Closed-walk bounds for the Kitaev model on a bond-depleted checkerboard lattice, K = (1, 1)

Spins 1/2, with their three Pauli matrices Γ, sit on an infinite checkerboard lattice with 1/2 of its bonds removed. Its 2D cell has two sites (A1, A2), and A1(0,1) is A1 shifted by (0,1) cells. Each cell's three bonds form two symmetry classes:
class 1, K₁ = 1: A1–A2 (making dimers)
class 2, K₂ = 1: A1–A1(0,1), A2–A2(1,0) (making chains)
A site uses a different Γ for each of its bonds in H = Σ K ΓᵢΓⱼ. Bound the ground-state energy per site, e, without assuming a flux sector.

Bounds are rounded outwards (lower ones down, upper ones up). Gaps come from the printed bounds.

Kitaev's mapping turns H into free Majorana fermions with conserved bond signs uᵢⱼ = −uⱼᵢ = ±1. For the best signs, e = −⟨|ε|⟩/2, averaged over the eigenvalues ε of Mᵢⱼ = iKuᵢⱼ. Row sums show |ε| ≤ 3. The moments μₙ = ⟨εⁿ⟩ count closed walks, and odd loops cancel against their reverses. Let w₁, w₂, w₃, w₄ be the mean product of iu around these loops, from −1 (π flux) to 1:
w₁: A1–A2–A2(1,0)–A1(1,0)–A1(1,1)–A2(1,1)–A2(0,1)–A1(0,1), one octagon a cell
w₂: A1–A2–A2(1,0)–A1(1,0)–A1(1,1)–A1(1,2)–A2(1,2)–A2(0,2)–A1(0,2)–A1(0,1), two decagons a cell
w₃: A1–A2–A2(1,0)–A1(1,0)–A1(1,1)–A1(1,2)–A1(1,3)–A2(1,3)–A2(0,3)–A1(0,3)–A1(0,2)–A1(0,1), two dodecagons a cell
w₄: A1–A2–A2(1,0)–A2(2,0)–A1(2,0)–A1(2,1)–A1(2,2)–A2(2,2)–A2(1,2)–A2(0,2)–A1(0,2)–A1(0,1), one dodecagon a cell
With ΣK² = 3 at A1,
  μ₂ = 3
  μ₄ = 15
  μ₆ = 87
  μ₈ = 543 + 8w₁
  μ₁₀ = 3543 + 160w₁ + 20w₂
  μ₁₂ = 23823 + 2112w₁ + 480w₂ + 24w₃ + 12w₄

Cauchy–Schwarz gives e ≥ −√μ₂/2 ≥ −0.8661. An even polynomial that touches t = |ε| from above at 1 and 5/2 uses more:
  1475 + 2211t² − 272t⁴ + 16t⁶ − 3430t = (t − 1)²(2t − 5)²(59 + 28t + 4t²) ≥ 0.
Averaging gives 3430⟨|ε|⟩ ≤ 5420 for any flux. So e ≥ −271/343 > −0.7901.

For a trial sector, take u = 1 along each bond as listed, but −1 on A2(0,1)–A2(1,1), repeated by (1,0) and (0,2). Then w₁ = −1, w₂ = 1, w₃ = −1 and w₄ = 1, and this sector has μ₄ = 15 and μ₆ = 87. Hölder's inequality gives e ≤ −√(μ₂³/μ₄)/2 ≤ −0.6708, and polynomials under |ε| of degree 8, 12, 16 and 60 give −0.7389, −0.7617, −0.7705 and −0.7781. An uncertified band sum is −0.7782.

Any even polynomial above |ε| on [0, 3] bounds e from below once every loop is given its worst flux. A linear program picks one of each degree, and Sturm's theorem checks it. The last two columns describe the uncertified optimum, and like the gap they use the loop relations.
degree | loop types | e ≥ | with loop relations | relative gap to −0.7781 | touches at t | w₁, w₂, w₃, w₄
2 | 0 | −0.8661 | −0.8661 | 11% | 1.7 | –
4 | 0 | −0.8204 | −0.8204 | 5.4% | 1.4, 3.0 | –
6 | 0 | −0.7899 | −0.7899 | 1.5% | 1.0, 2.4 | –
8 | 1 | −0.7857 | −0.7857 | 0.98% | 0.9, 2.3, 3.0 | −1
10 | 2 | −0.7818 | −0.7818 | 0.48% | 0.8, 2.0, 2.6 | −1, 1
12 | 4 | −0.7811 | −0.7807 | 0.33% | 0.8, 1.8, 2.5, 3.0 | −1, 1, −1, 1
14 | 11 | −0.7808 | −0.7794 | 0.17% | 0.7, 1.5, 2.3, 2.7 | −1, 1, −1, 1
16 | 26 | −0.7808 | −0.7790 | 0.12% | 0.7, 1.4, 2.2, 2.6, 3.0 | −1, 1, −1, 1
18 | 70 | −0.7808 | −0.7787 | 0.077% | 0.6, 1.3, 2.0, 2.4, 2.7 | −1, 1, −1, 1
Two loops of type 2 merge into one of type 4, whose sign is their product. That relation requires 2w₂ − w₄ ≤ 1. Without the relations, the optimum at degree 12 has w₂ = 1 and w₄ = −1, which makes the left side 3.

The best lower bound is the table's entry for degree 18 with loop relations, from a separate polynomial that isn't printed. So −0.7787 ≤ e ≤ −0.7781. At degree 18 with the loop relations, w₁ ≥ −0.88 would force e ≥ −0.7780, so over 94% of those octagons have π flux; and w₂ ≤ 0.88 would force e ≥ −0.7780, so over 94% of those decagons have zero flux; and w₃ ≥ −0.84 would force e ≥ −0.7780, so over 92% of those dodecagons have π flux. Only w₁, w₂ and w₃ were tested in this way.